The dipole moment μ_z of AsH₂⁺ from energy bounds alone

AsH₂⁺ lies in the yz plane, with z pointing from As along the bisector of its two equal bonds. It has As–H = 1.54 Å and ∠HAsH = 91°. Ĥ is the Coulomb Hamiltonian of 6 electrons (28 more are frozen) in 6 orbitals: 8a₁² 4b₂² 9a₁² of Hartree–Fock (RHF) in cc-pVDZ, and the 3 virtual combinations closest to the STO-3G space. Its rounded integrals define a finite-basis problem, not the continuum one. Energies are in mEh, with totals counted from E(RHF) = −2234.982 Eh. The Fock levels are 8a₁ −1096 (75% on As), 4b₂ −777 (52% on H), 9a₁ −697 (79% on As), 4b₁ −261 (100% on As), 5b₂ 29 (52% on As) and 10a₁ 124 (54% on H). Percentages are uncertified weights of orbitals on sets of like atoms and, below, of vectors in excitations i → a of the RHF determinant (only the largest are listed).

ψ is the lowest of 56 ¹A₁ states (in C₂v), and A is the dipole moment μ_z, Σqz over all charges q, about the centre of nuclear charge (in D). Operators are projected on these states. Enclose ⟨A⟩ in ψ from the concavity of the lowest energy of Ĥ + λA, using a sharp floor under the second level and these trial states, found anew at each λ in fixed orbitals: Ritz vectors in the Hartree–Fock determinant's Krylov spaces. Bounds are rounded outwards. Widths are taken from the printed bounds; other table entries, intermediate steps and diagnostics use unrounded values.

As exceptions, the worked example's bounds on ⟨A⟩, its δ, each λ* and ratios quoted in the text come from the printed numbers. The Ritz bound U is rounded up, and Temple's L down.

Shell by shell, RHF gives 8.269 (frozen electrons) − 2×1.527 (8a₁) − 2×2.677 (4b₂) + 2×0.593 (9a₁) ≈ 1.05. A's spectrum lies between A₋ = −16.9 and A₊ = 16.6. With ψ as a trial state, the lowest ¹A₁ level of Ĥ + λ(A − 1) obeys E₀(λ) ≤ E₀(0) + λ(⟨A⟩ − 1). So ⟨A⟩ is enclosed by a Ritz bound U ≥ E₀(0) and Temple's L = E − σ²/(β − E) ≤ E₀(±λ), where E and σ are a trial state's mean energy and spread. β is the second level (at λ = 0, 88% 9a₁² → 4b₁²) rounded down, and is proved by an untimed Cholesky factorization after lifting the lowest state. λ is in mEh per D.

Krylov 4 (4 functions) has U = −45.89. At λ = 5, L = −47.408 − 22.363²/(230 + 47.408) ≈ −49.22, so ⟨A⟩ ≥ 1 + (−49.22 + 45.89)/5 ≈ 0.33. At λ = −5, L = −46.003 − 18.416²/(235 + 46.003) ≈ −47.21, so ⟨A⟩ ≤ 1 + (−45.89 + 47.21)/5 ≈ 1.27.
λ | E | σ | β | L | ⟨A⟩
−20 | −55.74 | 20.5 | 225 | −57.24 | ≤ 1.57
−10 | −47.70 | 17.8 | 234 | −48.84 | ≤ 1.30
−5 | −46.00 | 18.4 | 235 | −47.21 | ≤ 1.27
−2 | −45.74 | 19.3 | 235 | −47.07 | ≤ 1.59
−1 | −45.78 | 19.7 | 234 | −47.17 | ≤ 2.28
0 | −45.89 | 20.1 | 234 | −47.33 | –
1 | −46.06 | 20.5 | 233 | −47.57 | ≥ −0.68
2 | −46.30 | 20.9 | 233 | −47.87 | ≥ 0.01
5 | −47.41 | 22.4 | 230 | −49.22 | ≥ 0.33
10 | −50.60 | 25.0 | 224 | −52.88 | ≥ 0.30
20 | −62.13 | 31.0 | 205 | −65.74 | ≥ 0.00

Summed over excited states, the uncertified curvature −E₀″(0) is χ = 2×4.42²/610 (56% 4b₂ → 5b₂) + … ≈ 0.0663. If the uncertainty δ = U − L(0) = 1.44 and χ stayed constant, ±λ would give a width of 2δ/λ + χλ, which is least, 0.87, at λ* = √(2.88/0.0663) ≈ 6.6. Of the actual 0.94, rounding aside, about 41% comes from the errors of L, 36% from curvature and the rest from the error of U.

For each trial space, trying round λ in a range set by λ*, the excitation gap and A's spread, and with the width in units of 0.205, the distance from RHF's 1.046 to the uncertified true 0.841:
trial | dimension | ms each | δ | λ* | best λ tried | lower | upper | width
RHF | 1 | <0.1 | 210 | 80 | ±20 | −14 | 14 | 140
Krylov 2 | 2 | 0.1 | 22 | 26 | ±20 | −1.6 | 2.9 | 22
Krylov 4 | 4 | 0.2 | 1.4 | 6.6 | ±5 | 0.33 | 1.27 | 4.6
Krylov 6 | 6 | 0.3 | 0.18 | 2.3 | ±2 | 0.68 | 1.00 | 1.6
Krylov 8 | 8 | 0.5 | 0.017 | 0.72 | ±1 | 0.79 | 0.90 | 0.54

From Krylov 4 to Krylov 8, δ shrinks 82-fold and the width 8.5-fold. The RHF value, 1.046, is first excluded by Krylov 6, and Krylov 8 proves that correlation in this space lowers ⟨A⟩ by 0.14 to 0.26 D. ⟨A⟩ is positive, as Krylov 4 is the first to prove. Of the uncertified shift, −0.205, changes of occupation (chiefly 4b₂ −0.033, 9a₁ −0.046, 4b₁ +0.038, 5b₂ +0.035 and 10a₁ +0.028) supply −0.049. The other −0.156 is off-diagonal, A_pq times the density matrix, with its largest terms from 9a₁–10a₁ (2×2.27×(−0.0280) ≈ −0.13) and 8a₁–9a₁ (2×3.10×(−0.00757) ≈ −0.047).

Varying ∠HAsH, with new orbitals but λ kept near its best value above, Krylov 8 gives:
∠HAsH | RHF value | β − U | δ | λ | lower | upper
91° | 1.05 | 280 | 0.017 | ±1 | 0.79 | 0.90
120° | 1.37 | 211 | 0.050 | ±2 | 1.06 | 1.19
140° | 1.56 | 158 | 0.13 | ±5 | 1.20 | 1.37
160° | 1.43 | 100 | 0.67 | ±5 | 1.04 | 1.42

So ⟨A⟩ rises at each step up to 140°.